Density-matrix bounds for triplet NI as its bond stretches, (12e, 8o)

The bond length is set to r = 1.7, 2, 2.4, 2.9, 3.4, 4 and 5 Å. At each point H is the Coulomb Hamiltonian of 12 electrons in the 8 natural orbitals of a ³A₂ CASSCF/def2-SVP (core potential on I) solution, with 10 inner orbitals (5 a₁, 1 a₂, 2 b₁, 2 b₂) kept full. This finite model is defined by its integrals in double precision, and its lower bounds say nothing about the continuum.

Orbitals at 2 Å (C2v labels; main atomic weights):
1 (a₁): I 5sσ
2 (a₁): N 2sσ
3 (b₁), 4 (b₂): I 5pπ
5 (a₁): σ; N 2p 51%, I 5p 46%
6 (b₁), 7 (b₂): N 2pπ
8 (a₁): σ*; I 5p 47%, N 2p 42%

E(r) is H's lowest triplet eigenvalue, in millihartree (mEh) from −350.955 hartree. The correlation energy will mean its depth below Φ, the high-spin determinant of these orbitals with most weight in that state. How do the lower bounds hold up along this path, and what do they prove about its shape?

Energy bounds are rounded outwards (lower ones down, upper ones up). The gaps and percentages that follow come from the printed numbers, and are rounded up where marked ≤.

⟨H⟩ is linear in the one- and two-electron density matrices (the moments), so its minimum under conditions that every state obeys is a lower bound, here certified in interval arithmetic. The minimizing moments are called the optimum. With annihilators a, occupations n = a†a and their total N, ⟨B†B⟩ ≥ 0 for any linear combination B of monomials aa (D), a†a† (Q) or a†a (G). For aaa (T1) or a†aa (T2), the three-electron terms cancel in ⟨B†B + BB†⟩ ≥ 0. With S_z = S = 1, the sum rules are ⟨X(N↑ − 7)⟩ = ⟨X(N↓ − 5)⟩ = ⟨XS₊⟩ = 0 for X = 1 or a†a.

Full CI gives the trial state Ψ (³A₂), which is numerically exact, so the gaps below are the lower bounds' own slack.
r | natural occupations | weight of Φ | correlation energy | E ≤
1.7 Å | 2.00 2.00 1.98 1.98 1.96 1.01 1.01 0.04 | 0.96 | 45.3 | 16.267
2 Å | 2.00 2.00 1.99 1.99 1.92 1.01 1.01 0.08 | 0.94 | 49.3 | −48.858
2.4 Å | 2.00 2.00 1.99 1.99 1.77 1.01 1.01 0.23 | 0.85 | 68.6 | −44.067
2.9 Å | 2.00 2.00 2.00 2.00 1.43 1.00 1.00 0.57 | 0.61 | 121 | −30.022
3.4 Å | 2.00 2.00 2.00 2.00 1.20 1.00 1.00 0.80 | 0.45 | 174 | −26.028
4 Å | 2.00 2.00 2.00 2.00 1.08 1.00 1.00 0.92 | 0.38 | 218 | −24.868
5 Å | 2.00 2.00 2.00 2.00 1.01 1.00 1.00 0.99 | 0.34 | 253 | −24.502
At 3.4 Å, 4 Å and 5 Å, Φ is a poor reference. It may lie well above the Hartree–Fock determinant, which would make the relative gaps there look smaller.

Lower bounds, with each gap as a share of the correlation energy:
r | DQ | DQG | DQG+T1 | DQG+T1+T2
1.7 Å | −111.3 (282%) | 15.085 (2.6%) | 15.293 (2.2%) | 16.194 (0.16%)
2 Å | −185.1 (276%) | −50.091 (2.5%) | −49.945 (2.2%) | −48.897 (0.079%)
2.4 Å | −191.7 (215%) | −44.723 (0.96%) | −44.672 (0.88%) | −44.075 (0.012%)
2.9 Å | −200.0 (140%) | −30.202 (0.15%) | −30.200 (0.15%) | −30.024 (≤ 0.0017%)
3.4 Å | −217.5 (110%) | −26.076 (0.028%) | −26.076 (0.028%) | −26.029 (≤ 0.00058%)
4 Å | −233 (95%) | −24.877 (0.0041%) | −24.877 (0.0041%) | −24.869 (≤ 0.00046%)
5 Å | −251 (90%) | −24.504 (≤ 0.00080%) | −24.504 (≤ 0.00080%) | −24.503 (≤ 0.00040%)
mean seconds | 0.6 | 1 | 1.7 | 11

Next is the DQG optimum, uncertified. An eigenvalue is the least value of a condition's mean square over B with coefficients of norm 1 (– if above −10⁻⁵). Points where its gap is at most 0.002 mEh are left out.
r | DQG gap | largest difference from Ψ's occupations | T1 eigenvalue | T2 eigenvalue | gap closed by T1
1.7 Å | 1.182 | 0.0025 | −0.00082 | −0.0014 | 18%
2 Å | 1.233 | 0.0036 | −0.00077 | −0.0023 | 12%
2.4 Å | 0.656 | 0.0022 | −0.00050 | −0.0024 | 7.8%
2.9 Å | 0.180 | 0.0022 | −0.00006 | −0.00082 | 1.1%
3.4 Å | 0.048 | 0.0015 | −0.00001 | −0.00022 | 0%
4 Å | 0.009 | 0.0004 | – | −0.00003 | 0%

At 2 Å, where the DQG gap is largest in mEh, Ψ has the leading weights |22222110⟩ 0.944, |22220112⟩ 0.023, |22221111⟩ 0.0097 (digits are occupations of that point's natural orbitals, in order). The DQG optimum violates T2, for example on orbitals 4 [I 5pπ], 5 [σ], 6, 7 [N 2pπ] and 8 [σ*]. Take B₁ = a†₆↑a₈↓a₇↓, B₂ = a†₆↑a₇↓a₅↓ and B₃ = a†₆↑a₈↓a₄↓ (braces are anticommutators).
rounded mean of | Ψ | DQG
{B₁†, B₁} = (1−n₆↑)n₇↓n₈↓ + n₆↑(1−n₇↓)(1−n₈↓) = n₆↑ − n₆↑n₇↓ − n₆↑n₈↓ + n₇↓n₈↓ | 0.95242 | 0.95023
{B₂†, B₂} = n₅↓(1−n₆↑)n₇↓ + (1−n₅↓)n₆↑(1−n₇↓) | 0.02890 | 0.02952
{B₃†, B₃} = n₄↓(1−n₆↑)n₈↓ + (1−n₄↓)n₆↑(1−n₈↓) | 0.00652 | 0.00718
{B₁†, B₂} = −[(1−n₆↑)n₇↓ − n₆↑(1−n₇↓)]a†₈↓a₅↓ = (n₆↑ − n₇↓)a†₈↓a₅↓ | 0.05267 | 0.05358
{B₁†, B₃} = [(1−n₆↑)n₈↓ − n₆↑(1−n₈↓)]a†₇↓a₄↓ = −(n₆↑ − n₈↓)a†₇↓a₄↓ | −0.00213 | −0.00702
{B₂†, B₃} = [(1−n₆↑) + n₆↑]a†₅↓a†₇↓a₈↓a₄↓ = a†₅↓a†₇↓a₈↓a₄↓ | 0.01274 | 0.01359
For B = B₁ − 12B₂ + 22B₃, the last column gives ⟨B†B + BB†⟩ = 0.95023 + 144×0.02952 + 484×0.00718 − 24×0.05358 − 44×0.00702 − 528×0.01359 = −0.09409, against 0.18518 in Ψ. Alone, this 3×3 block gives E ≥ −50.088, closing 0.2% of the gap.

That optimum also violates T1, for example on orbitals 4 [I 5pπ] and 6, 7 [N 2pπ]. For B = a₇↓a₆↓a₄↓, {B†, B} = n₄↓n₆↓n₇↓ + (1−n₄↓)(1−n₆↓)(1−n₇↓) = 1 − n₄↓ − n₆↓ − n₇↓ + n₄↓n₆↓ + n₄↓n₇↓ + n₆↓n₇↓ has the mean 0.00027 in Ψ, but −0.00005 in that optimum. Alone, this inequality gains next to nothing.

One point's lower bound and another's upper bound enclose E(5 Å) − E(2 Å), which the trial energies put at 24.356.
conditions | at least | at most | width over that
DQG | −24.504 − (−48.858) = 24.354 | −24.502 − (−50.091) = 25.589 | 5.1%
DQG+T1 | −24.504 − (−48.858) = 24.354 | −24.502 − (−49.945) = 25.443 | 4.5%
DQG+T1+T2 | −24.503 − (−48.858) = 24.355 | −24.502 − (−48.897) = 24.395 | 0.16%
DQG proves that 2 Å is the lowest of these points in this orbital space, whereas DQ cannot rule out 1.7 Å, 2.4 Å, 2.9 Å, 3.4 Å, 4 Å or 5 Å.